A three-state model of the dipole moment μ_z of BeBr, bounded by hand

BeBr has a bond of 1.98 Å, with z pointing from Be to Br. Take the Coulomb Hamiltonian Ĥ of 9 electrons (30 more are frozen) in 8 orbitals: 8σ² 9σ² 4π⁴ 10σ¹ of Hartree–Fock (ROHF) in cc-pVTZ, and the 3 virtual combinations closest to the ANO-RCC-MB space. A is the dipole moment μ_z, Σqz over all charges q, about the centre of nuclear charge (in D).

Keep only the ROHF determinant Φ and the normalized parts 9σ 4π → 5π 11σ of ĤΦ and 4π → 5π of AΦ. In that order, rounding defines a finite model. With rows separated by semicolons, the energy above Φ's, in 0.01 Eh, is
H = [0, 7, 0; 7, 107, 10; 0, 10, 38],
and A = −1.14 + 0.1B, with
B = [0, 0, 42; 0, 134, 39; 42, 39, 87].
Enclose ⟨B⟩ in the lowest eigenvector ψ of H, whose eigenvalue is E₀. Bounds are rounded outwards.

The bounds on s² and 2sΔ, and the second proof's energy U, are rounded up before they are used. Widths and the percentage come from the printed numbers.

Without its first row and column, H has Gershgorin discs that start at 107 − 10 = 97 and 38 − 10 = 28. By interlacing, its second eigenvalue is at least β = 28. The discs of B give −42 ≤ B ≤ 173. A trial vector with mean energy U and variance σ² is within an angle of ψ whose sine s obeys s² ≤ σ²/(σ² + (β − U)²). If B has mean b and variance Δ² in it, splitting ψ along and across it gives b − 2sΔ − s²(b + 42) ≤ ⟨B⟩ ≤ b + 2sΔ + s²(173 − b).

Φ itself has U = b = 0, σ² = 7² = 49 and Δ² = 42² = 1764. So s² ≤ 49/(49 + 28²) ≈ 0.0589, 2sΔ ≤ 20.4, and ⟨B⟩ lies in [−23, 31].

First-order perturbation theory gives (1, −7/107, 0/38), and 20 times that rounds to v = (20, −1, 0). Then v·v = 401, Hv = (−7, 33, −10) and Bv = (0, −134, 801), so U = −173/401 ≈ −0.43142, σ² = 1238/401 − U² ≈ 2.9012, b = 134/401 ≈ 0.334 and Δ² = 659557/401 − b² ≈ 1645. So s² ≤ 2.9012/(2.9012 + 28.431²) ≈ 0.00358, 2sΔ ≤ 4.86, and ⟨B⟩ lies in [−5, 6].

Correcting each entry but the first by its residual over H_ii − U gives (20, −1 − 32.6/107.4, 10/38.4), and 5 times that rounds to v = (100, −7, 1). Then v·v = 10050, Hv = (−49, −39, −32) and Bv = (42, −899, 4014), so U = −4659/10050 ≈ −0.463582, σ² = 4946/10050 − U² ≈ 0.27723, b = 14507/10050 ≈ 1.443 and Δ² = 16922161/10050 − b² ≈ 1682. So s² ≤ 0.27723/(0.27723 + 28.464²) ≈ 0.000343, 2sΔ ≤ 1.52, and ⟨B⟩ lies in [−0.1, 3.1].

Correcting each entry but the first by its residual over H_ii − U gives (100, −7 + 42.2/107.5, 1 + 31.5/38.5), and 5 times that rounds to v = (500, −33, 9). Then v·v = 251170, Hv = (−231, 59, 12) and Bv = (378, −4071, 20496), so U = −117339/251170 ≈ −0.46716965, σ² = 56986/251170 − U² ≈ 0.0086347, b = 507807/251170 ≈ 2.022 and Δ² = 436801941/251170 − b² ≈ 1735. So s² ≤ 0.0086347/(0.0086347 + 28.467²) ≈ 1.07×10⁻⁵, 2sΔ ≤ 0.273, and ⟨B⟩ lies in [1.74, 2.30].

A second proof needs no gap. If H + λB − L is positive, its mean in ψ gives λ⟨B⟩ ≥ L − E₀ ≥ L − U, with U = −0.46716 from the last v. Each L is just under the lowest eigenvalue of H + λB, found numerically, at the best of 12 round λ of each sign. For λ = 0.002 and L = −0.46349 that matrix is [0.46349, 7, 0.084; 7, 107.73149, 10.078; 0.084, 10.078, 38.63749]. Eliminating from the last row up, exactly but shown rounded, leaves [0.463307, 6.97809; 6.97809, 105.102797], and finally 0.463307 − 6.97809²/105.102797 ≈ 1×10⁻⁵. All pivots are positive, so ⟨B⟩ ≥ (−0.46349 + 0.46716)/0.002 = 1.835.

For λ = −0.002 and L = −0.47141 that matrix is [0.47141, 7, −0.084; 7, 107.20341, 9.922; −0.084, 9.922, 38.29741]. Eliminating from the last row up, exactly but shown rounded, leaves [0.471226, 7.021763; 7.021763, 104.632842], and finally 0.471226 − 7.021763²/104.632842 ≈ 5×10⁻⁶. All pivots are positive, so ⟨B⟩ ≤ (−0.47141 + 0.46716)/(−0.002) = 2.125.

The second proof's interval is 1.9 times narrower than the first proof's best. Together they put ⟨B⟩ in [1.835, 2.125], and this model's ⟨A⟩ in [−0.9565, −0.9275] D. Diagonalization (uncertified) gives E₀ = −0.46726, a second eigenvalue of 36.6 against β = 28, and ⟨B⟩ = 1.981, of whose size the width is 15%. With all ²A₁ states of these orbitals, ⟨A⟩ would be −0.56; the bounds cover neither the truncation nor the rounding.